Moment hierarchy for the transverse-field Ising antiferromagnet on the kagome lattice with bonds across the hexagons, J = (1, 1), h = 3

Spins 1/2 with Pauli matrices X, Y, Z sit on the infinite kagome lattice with bonds across the hexagons. Its 2D cell has three sites (A1 to A3), and A2(0,1) is A2 shifted by (0,1) cells. Each cell's nine bonds form two symmetry classes:
class 1, J₁ = 1: A1–A2, A1–A2(0,1), A1–A3, A1–A3(−1,1), A2–A3, A2–A3(−1,0) (making a connected net)
class 2, J₂ = 1: A1–A1(1,0), A2–A2(1,−1), A3–A3(0,1) (diameters of the hexagons, making chains)
H = Σ J ZᵢZⱼ − h Σ Xᵢ counts each bond once, with h = 3. Bound the ground-state energy per site, e.

Bounds and proved ranges are rounded outwards (lower ends down, upper ends up). Gaps and percentages come from the printed numbers.

Let z₁, z₂ be the means of ⟨ZZ⟩ over each class and x that of ⟨X⟩ over the sites. Then e = 2z₁ + z₂ − 3x. Squares give a first bound. Products are symmetrized, so that anticommuting strings cancel, and a string outside H is bounded by ±1.
Call A1 site 0 and A2, A3, A2(0,1), A3(−1,1), A1(1,0), A1(−1,0) sites 1 to 6, with T₁ = Z₀Z₁+Z₀Z₂+Z₀Z₃+Z₀Z₄, T₂ = Z₀Z₅+Z₀Z₆ and T₃ = X₀. For V = −1.29 − 0.15 T₁ − 0.17 T₂ + T₃,
  0 ≤ V² = 1.6641 + 0.387 T₁ + 0.4386 T₂ − 2.58 T₃ + 0.0225 T₁² + 0.051 T₁T₂ − 0.3 T₁T₃ + 0.0289 T₂² − 0.34 T₂T₃ + T₃².
On average T₁ = 4z₁, T₂ = 2z₂, T₃ = x, T₁² ≤ 12 + 4z₁, T₁T₂ ≤ 8, T₁T₃ = 0, T₂² ≤ 4, T₂T₃ = 0 and T₃² = 1, so 1.638 z₁ + 0.8772 z₂ − 2.58 x ≥ −3.4577.
Multiplying by 1.14 gives e ≥ −3.94178 + R, with the remainder R = 0.13268 z₁ − 0.000008 z₂ − 0.0588 x. Since z₁ ≥ −1, z₂ ≤ 1 and x ≤ 1, R ≥ −0.19149. So e ≥ −4.1333.

Any state bounds e from above. These repeat a unit along the given cell vectors, perhaps with commuting or disjoint gates on top, so that interval arithmetic can evaluate them on the infinite lattice.
optimized unit | repeated by | e ≤
six unentangled spins | (1,0) (1,−2) | −3.0833
six spins with 18 commuting gates exp(−iθSᶻSᶻ), one a bond, in local axes | (1,0) (1,−2) | −3.1791
one 16-site and one 2-site cluster | (2,−2) (1,2) | −3.1652
one 12-site cluster joined by three 4-site gates | (2,0) (0,2) | −3.2108

The matrix ⟨P†Q⟩ over any list of operators is positive semidefinite in every state. A ground state averaged over symmetries keeps its energy, so entries can be equated under translations and 12 point operations, and many vanish or coincide by spin symmetries and time reversal. Optimizing over the remaining entries, or moments, is a semidefinite program, whose dual certificate is verified in interval arithmetic. The list is centred on A1, with 1 included, and reach is the sum of an operator's sites' distances from the centre, in bonds. For example, with A1, A2, A1(1,0), A3 as sites 0 to 3, the matrix's real part includes
P \ Q | Z₀ | Z₁ | Z₂ | Z₃ | iY₀
Z₀ | 1 | z₁ | z₂ | z₁ | x
Z₁ | z₁ | 1 | ⟨Z₁Z₂⟩ | z₁ | 0
Z₂ | z₂ | ⟨Z₁Z₂⟩ | 1 | ⟨Z₂Z₃⟩ | 0
Z₃ | z₁ | z₁ | ⟨Z₂Z₃⟩ | 1 | 0
iY₀ | x | 0 | 0 | 0 | 1

rung | operators added (how many) | moments | e ≥ | relative gap to −3.2108 | uncertified z₁, z₂, x | seconds
1 | X, Y, Z to reach 1 (21); H's own bond strings to reach 1 (6) | 27 | −3.3847 | 5.4% | −0.25, −0.43, 0.82 | <0.1
2 | X, Y, Z to reach 3 (159); H's own bond strings to reach 6 (116) | 514 | −3.2909 | 2.5% | −0.21, −0.34, 0.84 | 0.9
3 | other Pauli strings on bonds to reach 2 (64) | 1097 | −3.2704 | 1.9% | −0.18, −0.28, 0.87 | 1
4 | X, Y, Z to reach 5 (483); H's own bond strings to reach 7 (202); other Pauli strings on bonds to reach 3 (272) | 3819 | −3.2601 | 1.5% | −0.17, −0.25, 0.89 | 42

Starting from rung 3's −3.2704, each group of operators is either dropped or extended by one shell, and the extensions' gains were used to choose rung 4:
operators | e ≥ if dropped | next reach (how many) | moments | e ≥ if extended
X, Y, Z | −3.3434 | 4 (297) | 1521 | −3.2662
H's own bond strings | −3.2726 | 7 (202) | 1505 | −3.2704
other Pauli strings on bonds | −3.2909 | 3 (272) | 2238 | −3.2643
Dropping X, Y, Z costs most, 0.073 or 122% of that rung's gap. Of the extensions that were run, that of other Pauli strings on bonds gains most, 0.0061 or 10% of that rung's gap.

Rung 4 raises the −4.1333 worked out above to −3.2601, with a separate certificate that isn't printed. So −3.2601 ≤ e ≤ −3.2108, which is 0.1275 to 0.1768 below the unentangled state's −3.0833. Diagonalizing 15 sites with periods (2,−3) (1,1) gives an uncertified −3.2396. Minimizing and maximizing a mean under rung 3 and e ≤ −3.2108 bounds it too.
symmetry-averaged mean | rung 4, uncertified | best trial state | proved range
z₁ | −0.170 | −0.151 | −0.269 to −0.080
z₂ | −0.246 | −0.169 | −0.516 to −0.078
x | 0.891 | 0.913 | 0.727 to 0.970
ZZ on A1–A2(1,0) (2 steps) | 0.118 | not run | 0.001 to 0.270
ZZ on A1–A1(0,1) (2 steps) | 0.003 | not run | −0.091 to 0.091
ZZ on A1–A2(0,−1) (3 steps) | −0.039 | not run | −0.237 to 0.135
ZZ on A1–A1(1,1) (3 steps) | 0.003 | not run | not run
ZZ on A1–A1(0,2) (4 steps) | 0.065 | not run | not run

At other values of h, rung 3 and a state with commuting gates, its repeating unit and angles chosen afresh for each row, give these bounds, beside the rung's uncertified means:
h | e ≥ | e ≤ | relative gap | z₁ | z₂ | x | ZZ on A1–A2(1,0)
0 | −1.6667 | −1.6666 | 0.0060% | −0.33 | −1.00 | 0.00 | 0.33
1 | −1.8953 | −1.8527 | 2.3% | −0.32 | −0.79 | 0.46 | 0.32
2 | −2.4863 | −2.4087 | 3.2% | −0.27 | −0.55 | 0.69 | 0.25
4 | −4.1897 | −4.1657 | 0.58% | −0.12 | −0.16 | 0.95 | 0.07
5 | −5.1491 | −5.1365 | 0.25% | −0.10 | −0.11 | 0.97 | 0.04
7 | −7.1055 | −7.1006 | 0.069% | −0.07 | −0.08 | 0.98 | 0.02